Young-diagram inequalities for the SU(3) asymmetric sawtooth chain

For each n ∈ ℤ, the sites aₙ and bₙ have three states (colours), P swaps two sites, and

H = Σₙ [4 P(aₙ, bₙ) + 2 P(bₙ, aₙ₊₁) + P(aₙ, aₙ₊₁)].

Bound the ground-state energy per cell, e, in exact rationals.

Bounds and percentage ranges are rounded outwards (lower ends down, upper ends up), but values after ≈ are rounded to the nearest. The gap and percentages come from the printed bounds.

Averaged over n, let x = ⟨P(aₙ, bₙ)⟩, y = ⟨P(bₙ, aₙ₊₁)⟩ and z = ⟨P(aₙ, aₙ₊₁)⟩, so that e = 4x + 2y + z. A block here is two groups of sites, with one coupling inside each and one between them. The sum P(A) of all swaps in a group equals Σ(column − row) over the boxes of its Young diagram, which has at most three rows and is written by row lengths. The swaps across are P(A; B) = P(A ∪ B) − P(A) − P(B), and α⊗β → γ gives the diagrams of A, B and A ∪ B. A block's lowest level is a linear inequality on the means, and a linear program combines these.

Single bonds give x ≥ −1, y ≥ −1 and z ≥ −1, so e ≥ −4 − 2 − 1 = −7. Such blocks of three gain nothing in x, y and z alone.

Blocks of up to four sites:
- P(a₁, b₁, b₂; a₂) is least for [21]⊗[1] → [211], at −2 − 0 = −2, so x + y + z ≥ −2 (the last optimum had −3).
- 2P(a₁, a₂; b₁) − P(a₁, a₂) is least for [11]⊗[1] → [111], at 2(−3 + 1) − (−1) = −3, tied with [2]⊗[1] → [21], so 2x + 2y − z ≥ −3.
Then e = 2x + (4/3)(x + y + z) + (1/3)(2x + 2y − z) ≥ −2 − 8/3 − 1 = −17/3 ≈ −5.6667. An optimal point is x = −1, y = −2/3, z = −1/3.

Blocks of five sites:
- P(a₁, b₁, b₂, a₃; a₂) is least for [22]⊗[1] → [221], at −2 − 0 = −2, tied with [31]⊗[1] → [311], so x + y + 2z ≥ −2 (was −7/3).
Then e = 2x + (3/5)(2x + 2y − z) + (4/5)(x + y + 2z) ≥ −2 − 9/5 − 8/5 = −27/5 = −5.4. An optimal point is x = −1, y = −3/5, z = −1/5. Such blocks of six gain nothing in x, y and z alone.

Bring in the uncoupled p = ⟨P(bₙ, bₙ₊₁)⟩, which must cancel in the end:
- 2P(b₁, b₂; a₂) − P(b₁, b₂) is least for [11]⊗[1] → [111], at 2(−3 + 1) − (−1) = −3, tied with [2]⊗[1] → [21], so 2x + 2y − p ≥ −3.
- P(a₁, b₂; b₁, a₂) is least for [11]⊗[2] → [211], at −2 + 1 − 1 = −2, tied with [2]⊗[11] → [211] and [2]⊗[2] → [22], so 2x + z + p ≥ −2.
Then e = (2x + 2y − p) + (2x + z + p) ≥ −3 − 2 = −5. An optimal point is x = −4/5, y = −4/5, z = −1/5, p = −1/5.

All two-group blocks of up to six among seven consecutive sites (ordered a₁, b₁, a₂, …), with 12 unknowns, stay at −5. The uncoupled p was picked with hindsight, by trying subsets of the means in this program's certificate.

From above, take products of antisymmetrized blocks. A swap is −1 inside one, and between blocks its mean is the chance of equal colours. Periods of 1, 2, 3 and 4 cells were searched.
- Single sites, repeated every two cells: give colour 1 to a₁, colour 2 to b₁, b₂ and colour 3 to a₂. Then x = 0, y = 0 and z = 0, so e ≤ 0.
- Pairs, repeated every two cells: antisymmetrize a₁b₁ in colours {1, 2} and a₂b₂ in colours {1, 3}. Then x = −1, y = 1/4 and z = 1/4, so e ≤ −13/4 = −3.25.
- Up to three sites, repeated every three cells: antisymmetrize a₁b₁a₂ in a singlet and b₂a₃b₃ in a singlet. Then x = (−2×1 + 1/3)/3 = −5/9, y = (−2×1 + 1/3)/3 = −5/9 and z = (−1 + 2×1/3)/3 = −1/9, so e ≤ −31/9 ≈ −3.4444.

Numerically, weighted clusters of 9 sites certify e ≥ −4.579 (1 s), and a matrix-product state of bond dimension 32 certifies e ≤ −4.430 (2 s). The gap between the rational bounds −5 and −31/9 is 1.556, about 23% of the best upper bound's depth below the infinite-temperature energy of 7/3. By the numerical bounds, the rational lower bound's own error is 27 to 37% of that gap.

The matrix-product state has x = −0.861, y = −0.462, z = −0.061 and p = 0.131 (uncertified). Its excess over −5, which includes its own error, is the sum of each inequality's slack times its multiplier:

inequality | slack | multiplier | product
2x + 2y − p ≥ −3 | 0.223 | 1 | 0.223
2x + z + p ≥ −2 | 0.348 | 1 | 0.348

These products, from the rounded means, add up to 0.571.

With coupling J on the z bonds, e = 4x + 2y + Jz. Keep to coupled pairs. Other blocks then matter too:
- P(a₁, b₂, a₃; a₂) is least for [21]⊗[1] → [211], at −2 − 0 = −2, so x + 2z ≥ −2.

J | optimal x, y, z | e ≥
0 to 4 | −1, −3/5, −1/5 | −26/5 − (1/5)J
4 to 8 | −1, 0, −1/2 | −4 − (1/2)J
8 to 16 | 0, 0, −1 | −J